Mean-field theory and entanglement in a compass model in a field on an open chain of three sites

Each site has a spin ½ with Pauli matrices X, Y, Z, and a string is a product of these. Is the lowest energy of a product of single-site states also a lower bound on the lowest eigenvalue E₀?
  (a) H = −2Z₁Z₂ − X₂X₃ − 2Y₁ − Y₂ − Y₃
  (b) H = −2Z₁Z₂ − 2X₂X₃ − 2Y₁ − Y₂ − Y₃

Bounds are rounded outwards (lower ones down, upper ones up). Percentages come from the rounded numbers as printed.

(a) Such a product, with Bloch vectors (xᵢ, yᵢ, zᵢ), has the energy E = −2z₁z₂ − x₂x₃ − 2y₁ − y₂ − y₃. Each vector has length at most 1, so with one Lagrange multiplier for each site,
  L = 3(y₁² + z₁²) + 2(x₂² + y₂² + z₂²) + (x₃² + y₃²) ≤ 6,
and completing the squares gives
  2E + L + 17/6 = (−x₂ + x₃)² + x₂² + (y₃ − 1)² + 2(−z₁ + z₂)² + z₁² + (1/2)(2y₂ − 1)² + (1/3)(3y₁ − 2)².
So every product of single-site states, and every mixture of them, has E ≥ −(6 + 17/6)/2 = −53/12 ≥ −4.4167.

Now allow entanglement, and take the state (unnormalized, with Z = 1 on ↑):
  −2i|↑↑↑⟩ + 3|↑↑↓⟩ + 2|↑↓↑⟩ + i|↑↓↓⟩ + |↓↑↑⟩ + 2i|↓↑↓⟩ + 3i|↓↓↑⟩ − 2|↓↓↓⟩ on sites 1, 2 and 3, with ⟨Y₁⟩ = ⟨Y₃⟩ = 8/9, ⟨Y₂⟩ = 7/9, ⟨Z₁Z₂⟩ = ⟨X₂X₃⟩ = 4/9
This gives ⟨H⟩ = −2·(4/9) − 4/9 − 2·(8/9) − 7/9 − 8/9 = −43/9 ≤ −4.7777. That is 8.2% deeper than the bound on products. So mean-field theory gives no lower bound, and every ground state is entangled.

On any set of mutually anticommuting strings P, Σ⟨P⟩² ≤ 1, because the operator Σ⟨P⟩P has the mean Σ⟨P⟩² and squares to that same number. These inequalities can be added with weights. The weighted sets
  7 × {Z₁Z₂, Y₁}
  4 × {Z₁Z₂, X₂X₃, Y₂}
  3 × {X₂X₃, Y₃}
add up to 11⟨Z₁Z₂⟩² + 7⟨X₂X₃⟩² + 7⟨Y₁⟩² + 4⟨Y₂⟩² + 3⟨Y₃⟩² ≤ 14. By Cauchy–Schwarz, with each squared coupling divided by its coefficient in that sum,
  ⟨H⟩² ≤ 14·(4/11 + 1/7 + 4/7 + 1/4 + 1/3) = 1535/66,
so all states have ⟨H⟩ ≥ −4.8227.

Hence −4.8227 ≤ E₀ ≤ −4.7777, a gap of 0.94% of the trial energy's depth below the spectrum's mean (at 0). Numerically (uncertified) E₀ ≈ −4.7992, so the lower bound has 52% of the slack.

(b) Here E = −2z₁z₂ − 2x₂x₃ − 2y₁ − y₂ − y₃. With
  L = 2(y₁² + z₁²) + 2(x₂² + y₂² + z₂²) + 2(x₃² + y₃²) ≤ 6,
we have
  2E + L + 3 = 2(x₂ − x₃)² + 2(y₁ − 1)² + 2(z₁ − z₂)² + (1/2)(2y₂ − 1)² + (1/2)(2y₃ − 1)².
So every product of single-site states has E ≥ −(6 + 3)/2 = −9/2 = −4.5.

Now allow entanglement, and take the state:
  −3i|↑↑↑⟩ + 6|↑↑↓⟩ + 4|↑↓↑⟩ + i|↑↓↓⟩ + |↓↑↑⟩ + 4i|↓↑↓⟩ + 6i|↓↓↑⟩ − 3|↓↓↓⟩ on sites 1, 2 and 3, with ⟨Y₁⟩ = 27/31, ⟨Y₂⟩ = 18/31, ⟨Y₃⟩ = 22/31, ⟨Z₁Z₂⟩ = 14/31, ⟨X₂X₃⟩ = 21/31
This gives ⟨H⟩ = −2·(14/31) − 2·(21/31) − 2·(27/31) − 18/31 − 22/31 = −164/31 ≤ −5.2903. That is 18% deeper than the bound on products, so the ground state is entangled.

The weighted sets
  5 × {Z₁Z₂, Y₁}
  4 × {Z₁Z₂, X₂X₃, Y₂}
  3 × {X₂X₃, Y₃}
add up to 9⟨Z₁Z₂⟩² + 7⟨X₂X₃⟩² + 5⟨Y₁⟩² + 4⟨Y₂⟩² + 3⟨Y₃⟩² ≤ 12. By Cauchy–Schwarz,
  ⟨H⟩² ≤ 12·(4/9 + 4/7 + 4/5 + 1/4 + 1/3) = 3023/105,
so all states have ⟨H⟩ ≥ −5.3657.

Hence −5.3657 ≤ E₀ ≤ −5.2903, a gap of 1.4% of the trial energy's depth below the spectrum's mean (at 0). Numerically E₀ ≈ −5.3080, so the lower bound has 77% of the slack.